Magnetization steps of spins 1/2 on a heptagonal antiprism

All 14 sites have spin s = 1/2. H = Σ J Sᵢ·Sⱼ over 28 bonds:
J = 2 on 1–2, 1–7, 2–3, 3–4, 4–5, 5–6, 6–7, 8–9, 8–14, 9–10, 10–11, 11–12, 12–13, 13–14
J = 1 on 1–8, 1–9, 2–9, 2–10, 3–10, 3–11, 4–11, 4–12, 5–12, 5–13, 6–13, 6–14, 7–8, 7–14
Bound the lowest energy E(S) of each total spin. With M the total Sᶻ, which M are provably the ground state's in H − hM?

Bounds on E(S) are rounded outwards (lower ones down, upper ones up), and the largest ε is rounded up. Gaps, steps and percentages come from the printed numbers.

The polarized state has E(7) = 14×0.5 + 14×0.25 = 10.5. A magnon Σ uᵢS⁻ᵢ lowers this by ε if εuᵢ = Σⱼ J sⱼ(uᵢ − uⱼ). Here Σⱼ J sⱼ is 3 on every site, which leads to ε(ε − 2)(ε³ − (19/2)ε² + 26ε − 127/8)²(ε³ − (21/2)ε² + 35ε − 301/8)² = 0. The largest ε is the top root of ε³ − (21/2)ε² + 35ε − 301/8, just under 5.0245 (2-fold). Magnons are bosons whose hard cores and SᶻSᶻ repulsion (J > 0) only raise the energy, so E(7 − k) ≥ 10.5 − 5.0245k, and ε is the saturation field.

For S = 2, split H − 3M into solvable pieces and their symmetry images, whose minima add up to a lower bound. S(A) sums the spins on the sites A, and a ⊗ b → c gives the sizes of two spins and of their sum. M′ is a piece's own M:
  1.5 S₁·S₂ − 1.5M′ is least at 1/2 ⊗ 1/2 → 0: 1.5×(−0.75) − 1.5×0 = −1.125 [14 images]
  0.25 S(1,2,9)² is least at spin 1/2: 0.25×0.75 = 0.1875 [14 images]
Bonds in several pieces get their full J: 1.5 + 0.5 = 2 on 1–2; 2×0.5 = 1 on 1–8 (and bonds equivalent by symmetry). The pieces' fields total 2×1.5 = 3 on every site. Subtract the squares' s(s+1) terms, 7.875. The sum is −14×1.125 + 14×0.1875 − 7.875 = −21, so at M = S, E(S) ≥ −21 + 3S.

A moment bound minimizes ⟨H⟩ requiring only ⟨O†O⟩ ≥ 0 for spin polynomials O of a given degree (at degree 3, scalars and vectors on connected sites), and that S² acts as S(S+1) in the moments used. From degree 2 it also uses two facts about a sector's lowest state: ⟨[H, Sᵢ·Sⱼ×Sₖ]⟩ = 0, and ⟨[O, [H, O]]⟩ ≥ 0 for O = Σ c Sᵢ·Sⱼ. At S = 2 the sizes are 7 (<0.1 s), 145 (0.2 s) and 624 (0.8 s) moments. Certified bounds on E(S), with the pieces retuned for each S:
S | multiplets | magnons ≥ | pieces ≥ | degree 1 ≥ | degree 2 ≥ | degree 3 ≥ | trial ≤
6 | 13 | 5.475 | 5.250 | −6.184 | 5.346 | 5.475 | 5.476
5 | 77 | 0.451 | 0.000 | −10.491 | 0.305 | 0.649 | 0.799
4 | 273 | −4.574 | −5.250 | −14.080 | −4.130 | −3.746 | −3.367
3 | 637 | −9.598 | −10.500 | −16.951 | −7.857 | −7.508 | −7.026
2 | 1001 | −14.623 | −15.000 | −19.104 | −10.601 | −10.324 | −9.688
1 | 1001 | −19.647 | −15.750 | −20.540 | −12.141 | −11.928 | −11.715
0 | 429 | −24.672 | −15.750 | −21.257 | −12.707 | −12.486 | −12.390

Relative to the spectrum's width, about 10.5 + 12.39 = 22.89, the worst gaps to the trial energies are 54% for magnons (at S = 0), 23% for pieces (at S = 2), 51% for degree 1 (at S = 6), 4.0% for degree 2 (at S = 2) and 2.8% for degree 3 (at S = 2).

M = S is lowest wherever its trial energy − hS is below the lower bound − hS′ of every other spin S′. That proves these steps below saturation:
  M = 0 between h = 0 and −11.928 + 12.39 = 0.462
  M = 1 between h = −11.715 + 12.486 = 0.771 and −10.324 + 11.715 = 1.391
  M = 5 between h = 0.799 + 3.746 = 4.545 and 5.475 − 0.799 = 4.676
  M = 6 between h = 5.476 − 0.649 = 4.827 and 10.5 − 5.476 = 5.024
The widest of these, at 1/7 of the full M, spans 12% of the saturation field. The table leaves M = 2, 3 and 4 undecided.